Anticommuting sets for the Majorana–Hubbard model on a graph of six sites and seven bonds

The γᵢ are Hermitian, with γᵢγⱼ + γⱼγᵢ = 2δᵢⱼ, and act on 8 states, of both fermion parities. A string is a Hermitian product such as iγ₁γ₂, and squares to 1. Enclose the lowest eigenvalue E₀ of
  H = 2iγ₁γ₂ − iγ₁γ₃ + 2iγ₂γ₄ − iγ₃γ₄ + 3iγ₃γ₅ + 3iγ₄γ₅ + 2iγ₅γ₆ − γ₁γ₂γ₃γ₄

Bounds are rounded outwards (lower ones down, upper ones up). Percentages come from the rounded numbers as printed.

Giving each term its own lowest eigenvalue, E₀ ≥ −15. These terms anticommute:
  iγ₁γ₂ with iγ₁γ₃, iγ₂γ₄
  iγ₁γ₃ with iγ₃γ₄, iγ₃γ₅
  iγ₂γ₄ with iγ₃γ₄, iγ₄γ₅
  iγ₃γ₄ with iγ₃γ₅, iγ₄γ₅
  iγ₃γ₅ with iγ₄γ₅, iγ₅γ₆, γ₁γ₂γ₃γ₄
  iγ₄γ₅ with iγ₅γ₆, γ₁γ₂γ₃γ₄
A sum Σ aP of mutually anticommuting strings squares to Σ a², so it is at least −√(Σ a²). Splitting the terms into such groups,
  2iγ₁γ₂ + 2iγ₂γ₄ ≥ −√(4 + 4) = −2√2
  −iγ₁γ₃ − iγ₃γ₄ ≥ −√(1 + 1) = −√2
  3iγ₃γ₅ + 3iγ₄γ₅ + 2iγ₅γ₆ ≥ −√(9 + 9 + 4) = −√22
  −γ₁γ₂γ₃γ₄ ≥ −1
and E₀ ≥ −1 − 3√2 − √22 ≥ −9.9331.

Putting a = ⟨P⟩ gives Σ⟨P⟩² ≤ 1 on any such set. These inequalities can be added with weights, even where the sets overlap. The weighted sets
  1 × {iγ₁γ₂, iγ₁γ₃}
  4 × {iγ₁γ₂, iγ₂γ₄}
  2 × {iγ₁γ₃, iγ₃γ₄, iγ₃γ₅}
  2 × {iγ₂γ₄, iγ₃γ₄, iγ₄γ₅}
  3 × {iγ₃γ₅, iγ₄γ₅, γ₁γ₂γ₃γ₄}
  6 × {iγ₃γ₅, iγ₄γ₅, iγ₅γ₆}
add up to 5⟨iγ₁γ₂⟩² + 3⟨iγ₁γ₃⟩² + 6⟨iγ₂γ₄⟩² + 4⟨iγ₃γ₄⟩² + 11⟨iγ₃γ₅⟩² + 11⟨iγ₄γ₅⟩² + 6⟨iγ₅γ₆⟩² + 3⟨γ₁γ₂γ₃γ₄⟩² ≤ 18. By Cauchy–Schwarz, with each squared coupling divided by its coefficient in that sum,
  ⟨H⟩² ≤ 18·(4/5 + 1/3 + 4/6 + 1/4 + 9/11 + 9/11 + 4/6 + 1/3) = 9279/110,
so E₀ ≥ −9.1845.

For an upper bound, start from the state with iγ₁γ₂ = iγ₅γ₆ = −1, iγ₃γ₄ = 1. With c = cos θ and s = sin θ, U = exp(iθG/2) has U†PU = cP + i·sPG if P anticommutes with G. Apply U in turn for
  G = iγ₄γ₆, c₁ = 4/5, s₁ = 3/5
  G = iγ₃γ₆, c₂ = 4/5, s₂ = 3/5
  G = iγ₁γ₄, c₃ = 24/25, s₃ = −7/25
Only products of the fixed strings have nonzero means in the starting state, so ⟨iγ₁γ₂⟩ = −c₃ = −24/25, ⟨iγ₁γ₃⟩ = c₁c₂s₃ = −112/625, ⟨iγ₂γ₄⟩ = s₃ = −7/25, ⟨iγ₃γ₄⟩ = c₁c₂c₃ = 384/625, ⟨iγ₃γ₅⟩ = −c₁s₂ = −12/25, ⟨iγ₄γ₅⟩ = −s₁c₃ = −72/125, ⟨iγ₅γ₆⟩ = −c₁c₂ = −16/25, ⟨γ₁γ₂γ₃γ₄⟩ = c₁c₂ = 16/25. This gives ⟨H⟩ = 2·(−24/25) + 112/625 + 2·(−7/25) − 384/625 + 3·(−12/25) + 3·(−72/125) + 2·(−16/25) − 16/25 = −8.0032.

Hence −9.1845 ≤ E₀ ≤ −8.0032, a gap of 15% of the trial energy's depth below the spectrum's mean (at 0). Numerically (uncertified) E₀ ≈ −8.1102, so the lower bound has 91% of the slack. In the numerical ground state the sets have Σ⟨P⟩² ≈ 0.86, 0.96, 0.73, 0.75, 0.97, 0.97. Equality in the bound would need, among other things, ⟨iγ₁γ₃⟩ ≈ 0.65, ⟨iγ₂γ₄⟩ ≈ −0.65 and ⟨iγ₄γ₅⟩ ≈ −0.53, where that state has −0.14, −0.35 and −0.50.